Intensity-dependent Rabi model with a Stark term: bounds on ⟨a†a⟩

A doublet (σz = ±1, σ₊ = σ₋† = |↑⟩⟨↓|) couples to an untruncated oscillator a. In units of a's quantum,
H = a†a + σz + 0.1σz a†a + 0.1(a√(a†a) + √(a†a)a†)(σ₊ + σ₋).
Enclose ⟨a†a⟩ in the lowest of the states that H connects to |0,↑⟩ (no quanta).

Bounds are rounded outwards (lower ones down, upper ones up), and pivots are rounded down. Widths come from the printed numbers.

a√(a†a)σ₋ annihilates |0,↑⟩, and √(a†a)a†σ₋ and √(a†a)a†σ₊ alternately generate |0,↑⟩, |1,↓⟩, |2,↑⟩, |3,↓⟩, |4,↑⟩, …. In this chain d(n) = ⟨n|H|n⟩ and β(n) = ⟨n−1|H|n⟩², counting sites from 0.
|2j,↑⟩: d(2j) = 2j + 1 + 0.1(2j) = 2.2j + 1, β(2j) = 0.01(2j)².
|2j+1,↓⟩: d(2j+1) = (2j+1) − 1 − 0.1(2j+1) = 1.8j − 0.1, β(2j+1) = 0.01(2j+1)².
Thus d = 1, −0.1, 3.2, 1.7, 5.4, 3.5, 7.6, 5.3, … and β = 0, 0.01, 0.04, 0.09, 0.16, 0.25, 0.36, 0.49, ….

The lowest state is a trial state for H + εa†a, whose lowest level therefore obeys E(ε) ≤ E(0) + ε⟨a†a⟩. So E(0) is needed from above, and E(±ε) from below. The state ψ = (9, −100, 6, −1) has Σψ² = 10118 and Σdψ² = 81 − 1000 + 115.2 + 1.7 = −802.1, and the links subtract 2(900√0.01 + 600√0.04 + 6√0.09) ≥ 423.6, so ⟨H⟩ ≤ (−802.1 − 423.6)/10118 ≤ −0.1211. Its own value of a†a, (10000 + 72 + 3)/10118 ≈ 0.996, is no bound.

For ε = 0.05, d(2j) = 2.3j + 1 and d(2j+1) = 1.9j − 0.05. For any weight q > 0, a link can lower the energy by at most qψ(n)² + (β/q)ψ(n−1)², by a completed square. So H ≥ diag R, with R(n) = d(n) − q(n) − β(n+1)/q(n+1) and q(0) = 0. The weights q(2j) = 0.5(2j) and q(2j+1) = 0.5(2j+1) give
R(2j) = 2.3j + 1 − 0.5(2j) − 0.02(2j+1) = 1.26j + 0.98,
R(2j+1) = 1.9j − 0.05 − 0.5(2j+1) − 0.02(2j+2) = 0.86j − 0.59.
Beyond site 3, R(n) ≥ R(5) = 1.13 ≥ x = −0.0715, so there the pivots of H − x, eliminated inwards by p(n) = d(n) − x − β(n+1)/p(n+1), are at least q(n). From q(4) = 2, rounding down:
p(3): 1.9215 − 0.16/2 → 1.8415
p(2): 3.3715 − 0.09/1.8415 → 3.3226
p(1): 0.0215 − 0.04/3.3226 → 0.0094
p(0): 1.0715 − 0.01/0.0094 → 0.0076
All are positive, so E(0.05) ≥ −0.0715.

For ε = −0.05, d(2j) = 2.1j + 1 and d(2j+1) = 1.7j − 0.15. The same q gives R(2j) = 1.06j + 0.98 and R(2j+1) = 0.66j − 0.69. Beyond site 3, R(n) ≥ R(5) = 0.63 ≥ x = −0.1711, and from q(4) = 2:
p(3): 1.7211 − 0.16/2 → 1.6411
p(2): 3.2711 − 0.09/1.6411 → 3.2162
p(1): 0.0211 − 0.04/3.2162 → 0.0086
p(0): 1.1711 − 0.01/0.0086 → 0.0083
So E(−0.05) ≥ −0.1711.

Hence ⟨a†a⟩ ≥ (−0.0715 + 0.1211)/0.05 = 0.992 and ⟨a†a⟩ ≤ (−0.1211 + 0.1711)/0.05 = 1. With more digits in the energies, and ⟨a†a⟩ ≈ 0.996 as the scale:
last site kept | ε | lower | upper | width/⟨a†a⟩
1 | ±0.1 | 0.59 | 1.39 | 0.80
1 | ±0.01 | −2.98 | 4.97 | 8.0
1 | ±0.001 | −38.7 | 40.7 | 80
3 | ±0.1 | 0.9950 | 0.9970 | 0.0020
3 | ±0.01 | 0.9951 | 0.9970 | 0.0019
3 | ±0.001 | 0.987 | 1.005 | 0.018
6 | ±0.1 | 0.9951 | 0.9969 | 0.0018
6 | ±0.01 | 0.99595 | 0.99613 | 1.8e-4
6 | ±0.001 | 0.996032 | 0.996050 | 1.8e-5

The curvature −E″(0) ≈ 0.017 adds about 0.017|ε| to the width at small ε, while errors in the energies are divided by |ε|. From the row with last site 6 and ε = ±0.001, 0.996032 ≤ ⟨a†a⟩ ≤ 0.996050.